The double occupancy of O5 in acrylamide from density matrices under an energy cap

Acrylamide, C₃H₅NO, is the planar all-trans zigzag CH₂–CH–C(O)–NH₂, numbered 1 to 4 in that order, with O5 on C3. Its chain bonds lie in the yz plane at ±30° to +y, with the even atoms towards +z, and all its angles are 120°. It has C1–C2 = 1.34, C2–C3 = 1.50, C3–N4 = 1.36, C3–O5 = 1.22, C–H = 1.09 and N–H = 1.01 Å. Ĥ is the Coulomb Hamiltonian of 6 π electrons (32 more are frozen) in 5 orbitals: π₁² π₂² π₃² of Hartree–Fock (RHF) in cc-pVDZ, and the 2 virtual π combinations closest to the STO-3G space. Its rounded integrals define a finite-basis problem, not the continuum one. Energies are in mEh, with totals counted from E(RHF) = −245.842 Eh. The Fock levels are π₁ −569 (37% on C3), π₂ −407 (61% on N4), π₃ −381 (41% on C2), π₄ 209 (40% on C1) and π₅ 380 (39% on C3). Percentages are uncertified weights of orbitals on atoms and, below, of vectors in excitations i → a of the RHF determinant (only the largest are listed).

ψ is the lowest of 50 ¹A′ states (in Cs), and A is the double occupancy of O5, n↑n↓ in its atomic π orbital. Operators are projected on these states. Atomic orbitals are the valence STO-3G functions, projected on the active orbitals and Löwdin-orthogonalized. Enclose ⟨A⟩ in ψ by semidefinite programs over the 190 elements of the one- and two-electron density matrices, given the electron number N, the spin S and an upper bound U on the energy. Bounds are rounded outwards. Widths are taken from the printed bounds; other table entries, intermediate steps and diagnostics use unrounded values.

On the ¹A′ states, verified factorizations give A₋ = 0 ≤ A ≤ A₊ = 1. Every state has ⟨O†O⟩ ≥ 0 for O ~ aa (D), a†a† (Q) and a†a (G), and ⟨O†O + OO†⟩ ≥ 0 for aaa (T1) and a†aa (T2). For O ~ a†a that keep its spin and spatial symmetry, the eigenstate ψ also obeys 10 Brillouin equations ⟨[Ĥ, O]⟩ = 0 (B) and, being the lowest, stability, ⟨[O†, [Ĥ, O]]⟩ ≥ 0 (St). So ⟨A⟩ lies between the extremes of A over all density matrices that pass these tests and have ⟨Ĥ⟩ ≤ U; no gap is needed. With U = −45.68, from full CI, verified dual solutions give these intervals, whose widths are in units of 0.0987, the distance from RHF's 0.5658 to the uncertified true 0.4671:
conditions | largest block | seconds | energy ≥ | ⟨A⟩ | width
D and occupations ≤ 2 | 15 | 0.076 | −1127 | [A₋, 1.90] | 19
DQ | 15 | 0.11 | −65 | [0.24, 0.63] | 4.0
DQG | 25 | 0.25 | −46.54 | [0.422, 0.509] | 0.88
DQG + B | 25 | 0.26 | −46.54 | [0.439, 0.492] | 0.54
DQG + T1 + T2 | 125 | 3.1 | −45.685 | [0.4641, 0.4701] | 0.061
DQG + T1 + T2 + B | 125 | 3.0 | −45.685 | [0.4652, 0.4690] | 0.039

B removes 39% of the DQG width. It cannot raise the energy bound, since the relaxed set is closed under orbital rotations. T1 and T2 take the distance from that bound to U from 0.86 to 0.005, for which a square-root law predicts a width of 0.087×√(0.005/0.86) ≈ 0.0066; it is 0.006. Keeping occupations between 0 and 2, DQG + B gives [0.433, 0.499] without D, [0.38, 0.53] without Q and [0.31, 0.54] without G.

On states of this N and S, with the squares O†O sorted by O's spin, the DQG certificates read, with rounded multipliers, A − 0.422 ⪰ 0.0249(U − Ĥ) + squares, whose mean in ψ includes 50% from singlet G, 22% from triplet G and 12% from singlet D; and 0.509 − A ⪰ 0.0252(U − Ĥ) + squares, whose mean in ψ includes 50% from singlet G, 20% from triplet G and 15% from singlet D. DQG's extreme one-electron density matrices (uncertified) differ most in:
element | at the minimum | in ψ | at the maximum
π₂–π₄ | 0.037 | 0.008 | −0.014
π₃–π₄ | 0.070 | 0.052 | 0.024
π₂–π₅ | 0.033 | 0.013 | −0.006
π₁–π₄ | 0.047 | 0.024 | 0.012
The minimum has |⟨[Ĥ, O]⟩| = 24 for the rotation of π₁ into π₄, and a violated doublet T2 condition, led by a†(π₃) a(π₁) a(π₄). The maximum has |⟨[Ĥ, O]⟩| = 24 for the rotation of π₁ into π₄, and a violated doublet T2 condition, led by a†(π₃) a(π₁) a(π₄).

Looser caps give these intervals, beside the extremes over genuine states under the same cap:
cap U | all ¹A′ states (uncertified) | DQG | DQG + B | DQG + B + St
none | – | [A₋, A₊] | [A₋, 1.00] | [A₋, 0.84]
0 (RHF) | [0.17, 0.77] | [0.17, 0.78] | [0.25, 0.63] | [0.25, 0.60]
−44.4 (CISD) | [0.41, 0.52] | [0.39, 0.54] | [0.423, 0.506] | [0.423, 0.506]
−45.68 (full CI) | [0.4643, 0.4699] | [0.422, 0.509] | [0.439, 0.492] | [0.439, 0.492]

Under the RHF and CISD caps, DQG + B gives a narrower interval than perfect knowledge of which density matrices belong to states would. With no cap, B and St leave 84% of DQG's interval, and B alone 100%. The RHF value, 0.56578, is first excluded by DQG, and DQG + T1 + T2 + B proves that correlation in this space lowers ⟨A⟩ by 0.0967 to 0.1006.